Casimir bounds for Ni₁₀ as a 10-site fragment of the face-centred cubic lattice

All 10 sites are Ni²⁺ (s = 1). H = Σ J Sᵢ·Sⱼ over 20 bonds (model values, cm⁻¹):
J = 12 on 1–4, 3–4, 5–6, 5–8, 6–8, 6–10, 8–10
J = 4 on 2–4, 4–6, 4–7, 4–8, 4–9, 6–9, 8–9
J = −4 on 1–2, 1–3, 2–6, 3–7, 5–10, 7–8
Bound E₀, the lowest of its 59,049 energies, by splitting H into solvable pieces.

Bounds are rounded outwards (lower ones down, upper ones up). Gaps, the slack and its shares come from the printed numbers.

If H is a sum of pieces, E₀ is at least the sum of their lowest eigenvalues. S(A) sums the spins on the sites A, so S(A)² = Σ s(s+1) + 2Σ Sᵢ·Sⱼ. Two such spins of sizes a and b, coupled to c (written a ⊗ b → c), have S(A)·S(B) = [c(c+1) − a(a+1) − b(b+1)]/2. Images are under the 4 symmetries generated by (1 3)(2 7)(6 8) and (5 10).

Minimizing each bond, E₀ ≥ −6×4×1×1 − 7×12×1×(1 + 1) − 7×4×1×(1 + 1) = −248. That would need S₄·S(1,2,3,6,7,8,9) = −7×2 = −14, below its minimum −8.

A star is a site with some of its neighbours. A linear program shares the couplings among stars:
  4 S₄·S(1,2,3,6) ≥ −4×1×(4 + 1) = −20; likewise S₄·S(1,3,7,8)
  4 S₆·S(5,8,9,10) ≥ −4×1×(4 + 1) = −20; likewise S₈·S(5,6,9,10)
  4 S₄·S(1,3,9) ≥ −4×1×(3 + 1) = −16
  2 S₆·S(5,8,10) ≥ −2×1×(3 + 1) = −8; likewise S₈·S(5,6,10)
  6 S₆·S(5,10) ≥ −6×1×(2 + 1) = −18; likewise S₈·S(5,10)
  −4 S₁·S₂ ≥ −4×1×1 = −4; likewise S₃·S₇
  −4 S₁·S₃ ≥ −4×1×1 = −4
  −4 S₂·S₆ ≥ −4×1×1 = −4; likewise S₇·S₈
  −4 S₅·S₁₀ ≥ −4×1×1 = −4
Pairs in several pieces get their full J: 3×4 = 12 on 1–4; 6 + 4 + 2 = 12 on 5–6; 2×4 + 2×2 = 12 on 6–8 (and pairs equivalent by symmetry). So E₀ ≥ −2×20 − 2×20 − 16 − 2×8 − 2×18 − 2×4 − 4 − 2×4 − 4 = −172. No weights do better: ⟨Sᵢ·Sⱼ⟩ = 1 on 1–2, 1–3, 2–6, 3–7, 5–10, 7–8; −1.5 on 1–4, 3–4, 5–6, 5–8, 6–10, 8–10; −1 on 2–4, 4–6, 4–7, 4–8, 4–9, 6–8, 6–9, 8–9 obeys all such inequalities at this energy. But it makes S(4,6,8,9)² = 8 + 2×(−6×1) = −4, below its minimum 0.

Adding triangles and tetrahedra:
  4 S₄·S(1,2,3) ≥ −4×1×(3 + 1) = −16; likewise S₄·S(1,3,7)
  2 S(4,6,8,9)² ≥ 0
  4 S(5,6,8,10)² ≥ 0
  4 S₄·S(1,3) ≥ −4×1×(2 + 1) = −12
  4 S₆·S(5,10) ≥ −4×1×(2 + 1) = −12; likewise S₈·S(5,10)
  −4 S₁·S₂ ≥ −4×1×1 = −4; likewise S₃·S₇
  −4 S₁·S₃ ≥ −4×1×1 = −4
  −4 S₂·S₆ ≥ −4×1×1 = −4; likewise S₇·S₈
  −12 S₅·S₁₀ ≥ −12×1×1 = −12
Pairs in several pieces get their full J: 3×4 = 12 on 1–4; 8 + 4 = 12 on 5–6, 6–8; 8 − 12 = −4 on 5–10 (and pairs equivalent by symmetry). Subtract the squares' s(s+1) terms, 24×2 = 48. So E₀ ≥ −2×16 − 12 − 2×12 − 2×4 − 4 − 2×4 − 12 − 48 = −148. Bicliques such as S(6,8)·S(4,5,9,10) gain nothing.

S(A)², S(B)² and S(A)·S(B) commute, so mixed pieces are solvable too, bonded or not:
  3 S₆·S(4,5,8,9,10) + 0.5 S(4,5,8,9,10)² is least at 1 ⊗ 3 → 2: 3×(−4) + 0.5×12 = −6 [2 images]
  4 S₄·S(1,2,3) ≥ −4×1×(3 + 1) = −16; likewise S₄·S(1,3,7)
  4 S₄·S(1,3) − 2 S(1,3)² is least at 1 ⊗ 2 → 1: 4×(−3) − 2×6 = −24
  −2 S₅·S(4,9) + 0.5 S(4,9)² is least at 1 ⊗ 2 → 3: −2×2 + 0.5×6 = −1 [2 images]
  8 S₅·S(6,8) + 1.5 S(6,8)² is least at 1 ⊗ 2 → 1: 8×(−3) + 1.5×6 = −15 [2 images]
  −4 S₁·S₂ ≥ −4×1×1 = −4; likewise S₃·S₇
  −4 S₂·S₆ ≥ −4×1×1 = −4; likewise S₇·S₈
  −6 S₅·S₁₀ ≥ −6×1×1 = −6
Pairs in several pieces get their full J: 3×4 = 12 on 1–4; 2×1 − 2 = 0 on 4–5, 5–9; 3 + 1 = 4 on 4–6, 6–9; 4×1 = 4 on 4–9; 8 + 3 + 1 = 12 on 5–6; 2×1 − 6 = −4 on 5–10; 4×3 = 12 on 6–8 (and pairs equivalent by symmetry). Subtract the squares' s(s+1) terms, 9×2 = 18. So E₀ ≥ −2×6 − 2×16 − 24 − 2×1 − 2×15 − 2×4 − 2×4 − 6 − 18 = −140.

Any state's mean energy bounds E₀ from above. A collinear state with 4, 5, 9, 10 down frustrates 4–9, 6–8 and gives −6×12 − 12×4 + 4 + 12 = −104. In a coupled state Sᵢ acts as gᵢS(A) (projection theorem), with g = 1 at first. Joining A to B adds the energy K times the product S(A)·S(B), where K = Σ J gᵢgⱼ over the bonds between them:
  Align S(1,2,3,7) to 4: g = 1/4, inner bonds −3×4×1 = −12.
  Align S(5,9,10) to 3: g = 1/3, inner bonds −4×1 = −4.
  Align S(6,8) to 2: g = 1/2, inner bonds 12×1 = 12.
  S(5,9,10) with S(6,8), 3 ⊗ 2 → 1: product (2 − 12 − 6)/2 = −8, K = 4×12×(1/3)×(1/2) + 2×4×(1/3)×(1/2) = 28/3, energy −224/3; g scales by (12 − 8)/2 = 2 and −1.
  S₄ with S(5,6,8,9,10), 1 ⊗ 1 → 2: product (6 − 2 − 2)/2 = 1, K = 2×4×(−1/2) + 4×(2/3) = −4/3, energy −4/3; g scales by 1/2 and 1/2.
  S(1,2,3,7) with S(4,5,6,8,9,10), 4 ⊗ 2 → 2: product (6 − 20 − 6)/2 = −10, K = 2×12×(1/4)×(1/2) + 2×4×(1/4)×(1/2) − 2×4×(−1/4)×(1/4) = 4.5, energy −45.
So E₀ ≤ −12 − 4 + 12 − 224/3 − 4/3 − 45 = −125, with S = 2.

method | certified E₀ | relative gap to −129.67
20 bonds | ≥ −248.00 | 91%
+ 262 stars | ≥ −172.00 | 33%
+ 15 triangles and tetrahedra | ≥ −148.00 | 14%
+ 25 bicliques | ≥ −148.00 | 14%
14 pieces as above | ≥ −140.00 | 8.0%
SDP, ⟨O†O⟩ ≥ 0 for O linear in the spins (22 moments, <0.1 s) | ≥ −208.01 | 60%
SDP, O quadratic (416 moments, 0.3 s) | ≥ −130.06 | 0.30%
collinear | ≤ −104.00 | 20%
coupled | ≤ −125.00 | 3.6%
matrix-product state (46 multiplets kept, S = 2, 1 s) | ≤ −129.67 | 0

Uncertified ⟨Sᵢ·Sⱼ⟩, averaged over images, in the matrix-product state (coupled state in brackets): 0.957 (1.000) on 1–2, 1.000 (1.000) on 1–3, −1.390 (−1.250) on 1–4, −1.005 (−1.250) on 2–4, 0.854 (0.625) on 2–6, −0.776 (−0.500) on 4–6, 0.879 (0.667) on 4–9, −1.375 (−1.333) on 5–6, 1.000 (1.000) on 5–10, 1.000 (1.000) on 6–8, −1.135 (−1.333) on 6–9. The last split's slack, −129.67 + 140 = 10.33, divides among its pieces by how far their means in that state (from unrounded correlations) exceed their minima:
piece | mean | minimum | share with images
8 S₅·S(6,8) + 1.5 S(6,8)² | −13.0 | −15 | 39%
4 S₄·S(1,2,3) | −15.14 | −16 | 17%
3 S₆·S(4,5,8,9,10) + 0.5 S(4,5,8,9,10)² | −5.32 | −6 | 13%
−4 S₂·S₆ | −3.42 | −4 | 11%
4 S₄·S(1,3) − 2 S(1,3)² | −23.12 | −24 | 9%
−2 S₅·S(4,9) + 0.5 S(4,9)² | −0.57 | −1 | 8%
−4 S₁·S₂ | −3.83 | −4 | 3%
−6 S₅·S₁₀ | −6 | −6 | 0%